Two-sided bounds for a Dirac particle in the soft-core Coulomb potential

In the continuum in two dimensions (ħ = c = 1, unit mass), the radial Dirac equations are G′ + κG/r = (1 + E − V)F and F′ − κF/r = (1 − E + V)G, with V = −2/√(r² + 4). Bound the lowest level above −1 for κ = −1/2, κ = −3/2 and κ = 1/2. Errors are relative to the binding energy 1 − E.

Bounds are rounded outwards (lower ones down, upper ones up). Errors come from the printed numbers.

Eliminating F shows that Q = ∫[(G′ + κG/r)²/(1 + E − V) + (1 − E + V)G²] dr vanishes on an eigenfunction. Its denominator is positive for E > −1, as V ≤ 0. Completing the square with any guess y(r) for −F/G gives Q ≥ ∫(1 + y²)(L − E)G² dr, where L = V + (1 − y² + y′ − 2κy/r)/(1 + y²). So E ≥ inf L. Since Q falls as E rises, any G with Q < 0 at a trial energy under 1 puts a level below it (Talman's minimax). Averages are taken in G². From a simple start, and with coefficients from convex optimization, each step adds the term that does best and can be rounded and proved in interval arithmetic, with near ties going to the shorter formula. A few of the others, picked by rank, are compared with it, using unrounded and uncertified optima. The tables give L at a few radii, the lower bound's error, and the time to round and prove it. Errors are measured from the middle of a validated node count's interval.

Take κ = −1/2.
1. With y = 0.2, L = V + (0.96 + 0.2/r)/1.04 ≥ 0.22, tightest at r ≈ 1.0.
2. Adding r/(25 + r²) removes 95% of the error. That gain would be 94% as large with r e^(−0.2r) and 40% with r/(0.5 + r). With y = 0.01 + 4.17r/(25 + r²), y′ + y/r = 0.01/r + 208.5/(25 + r²)² and L ≥ 0.3555, tightest at r ≈ 0.65 and 3.1.
3. Adding e^(−0.5r) removes 61% of the error. That gain would be 99.7% as large with r/√(4 + r²) and 54% with 1/(0.5 + r). With y = 0.14 + 3r/(25 + r²) − 0.14e^(−0.5r), y′ + y/r = 0.14/r + 150/(25 + r²)² + 0.07(r − 2)e^(−0.5r)/r and L ≥ 0.3594, tightest at r ≈ 0.92 and 2.7.
4. Adding r e^(−r) removes 66% of the error. That gain would be 72% as large with e^(−2r) and 34% with r/√(0.04 + r²). With y = 0.5 − 0.02r/(25 + r²) − 0.4993e^(−0.5r) − 0.0719r e^(−r), y′ + y/r = 0.5/r − 1/(25 + r²)² + 0.24965(r − 2)e^(−0.5r)/r + 0.0719(r − 2)e^(−r) and L ≥ 0.36107, tightest at r ≈ 0.89 and 2.3.
A node count gives 0.361914 < E < 0.361915.
step | L(0.2) | L(0.73) | L(1.5) | L(2.7) | L(5) | error | time
1 | 0.890 | 0.247 | 0.251 | 0.399 | 0.590 | 22% | 20 ms
2 | 0.3830 | 0.3558 | 0.3633 | 0.3573 | 0.3924 | 1.0% | 80 ms
3 | 0.3709 | 0.3599 | 0.3609 | 0.3595 | 0.3956 | 0.39% | 0.2 s
4 | 0.36127 | 0.36110 | 0.36122 | 0.36140 | 0.3800 | 0.13% | 0.3 s
G = √r e^(−0.54r) has ⟨V⟩ ≈ −0.75598 and ⟨0.54²/(1.382 − V)⟩ ≈ 0.13746, whose sum is below −0.618, so E ≤ 0.382 (3.1%). G = √r e^(−0.979√(r² + 6.25)) has ⟨V⟩ ≈ −0.7771183 and ⟨(0.979r/√(6.25 + r²))²/(1.36206 − V)⟩ ≈ 0.1391715, whose sum is below −0.63794, so E ≤ 0.36206 (0.023%). The Schrödinger equation gives about 0.36351, rest mass included, which these bounds exclude even without the node count.

Take κ = −3/2.
1. With y = 0.3, L = V + (0.91 + 0.9/r)/1.09 ≥ 0.537, tightest at r ≈ 2.2.
2. Adding r/(25 + r²) removes 90% of the error. That gain would be 99% as large with e^(−0.5r). With y = 0.03 + 3.04r/(25 + r²), y′ + 3y/r = 0.09/r + 6.08(50 + r²)/(25 + r²)² and L ≥ 0.594, tightest at r ≈ 1.4 and 3.4.
3. Adding 1/(5 + r) removes 54% of the error. That gain would be 82% as large with r/(10 + r). With y = 0.4 + 1.56r/(25 + r²) − 1.844/(5 + r), y′ + 3y/r = 1.2/r + 3.12(50 + r²)/(25 + r²)² − 1.844(15 + 2r)/(r(5 + r)²) and L ≥ 0.5974, tightest at r ≈ 1.7 and 4.4.
A node count gives 0.60033800 < E < 0.60033802.
step | L(0.8) | L(1.7) | L(2.9) | L(4.4) | L(7) | error | time
1 | 0.938 | 0.559 | 0.552 | 0.609 | 0.678 | 16% | 20 ms
2 | 0.6128 | 0.5952 | 0.5947 | 0.5996 | 0.6536 | 1.6% | 0.1 s
3 | 0.6307 | 0.5974 | 0.5997 | 0.5974 | 0.6080 | 0.74% | 0.2 s
G = r^(3/2) e^(−0.62r) has ⟨V⟩ ≈ −0.571498 and ⟨0.62²/(1.6062 − V)⟩ ≈ 0.177645, whose sum is below −0.3938, so E ≤ 0.6062 (1.5%). G = r^(3/2) e^(−0.791√(r² + 4)) has ⟨V⟩ ≈ −0.585475576 and ⟨(0.791r/√(4 + r²))²/(1.600341 − V)⟩ ≈ 0.185816236, whose sum is below −0.399659, so E ≤ 0.600341 (0.00075%).

Take κ = 1/2.
1. With y = −0.79/r + 0.25, y′ − y/r = 1.58/r² − 0.25/r and L ≥ 0.514, tightest at r ≈ 2.2.
2. Adding r/(2 + r) removes 95% of the error. That gain would be 99% as large with e^(−0.5r). With y = −0.734/r − 0.141 + 0.66r/(2 + r), y′ − y/r = 1.468/r² + 0.141/r − 0.66r/(2 + r)² and L ≥ 0.5749, tightest at r ≈ 2.4.
3. Adding r e^(−r) removes 63% of the error. That gain would be 90% as large with r/(25 + r²). With y = −0.73/r − 0.12 + 0.638r/(2 + r) − 0.0418r e^(−r), y′ − y/r = 1.46/r² + 0.12/r − 0.638r/(2 + r)² + 0.0418r e^(−r) and L ≥ 0.5768, tightest at r ≈ 0.87, 3.2 and ∞.
A node count gives 0.57792135 < E < 0.57792136.
step | L(0.5) | L(1.5) | L(2.6) | L(4.2) | L(7) | error | time
1 | 0.854 | 0.555 | 0.522 | 0.592 | 0.685 | 15% | 80 ms
2 | 0.5762 | 0.5785 | 0.5751 | 0.5801 | 0.5853 | 0.72% | 0.2 s
3 | 0.5856 | 0.5780 | 0.5770 | 0.5773 | 0.5804 | 0.27% | 0.3 s
G = r^(3/2) e^(−0.65r) has ⟨V⟩ ≈ −0.587160 and ⟨(2/r − 0.65)²/(1.5843 − V)⟩ ≈ 0.171400, whose sum is below −0.4157, so E ≤ 0.5843 (1.5%). G = r^(3/2) e^(−0.833√(r² + 4)) has ⟨V⟩ ≈ −0.598974597 and ⟨(2/r − 0.833r/√(4 + r²))²/(1.577925 − V)⟩ ≈ 0.176898726, whose sum is below −0.422075, so E ≤ 0.577925 (0.00086%).

Without the node counts, the best bounds above put E(−3/2) − E(−1/2) between 0.2353 and 0.2393, and E(1/2) − E(−3/2) between −0.0236 and −0.0194, which fixes the sign of this spin–orbit splitting.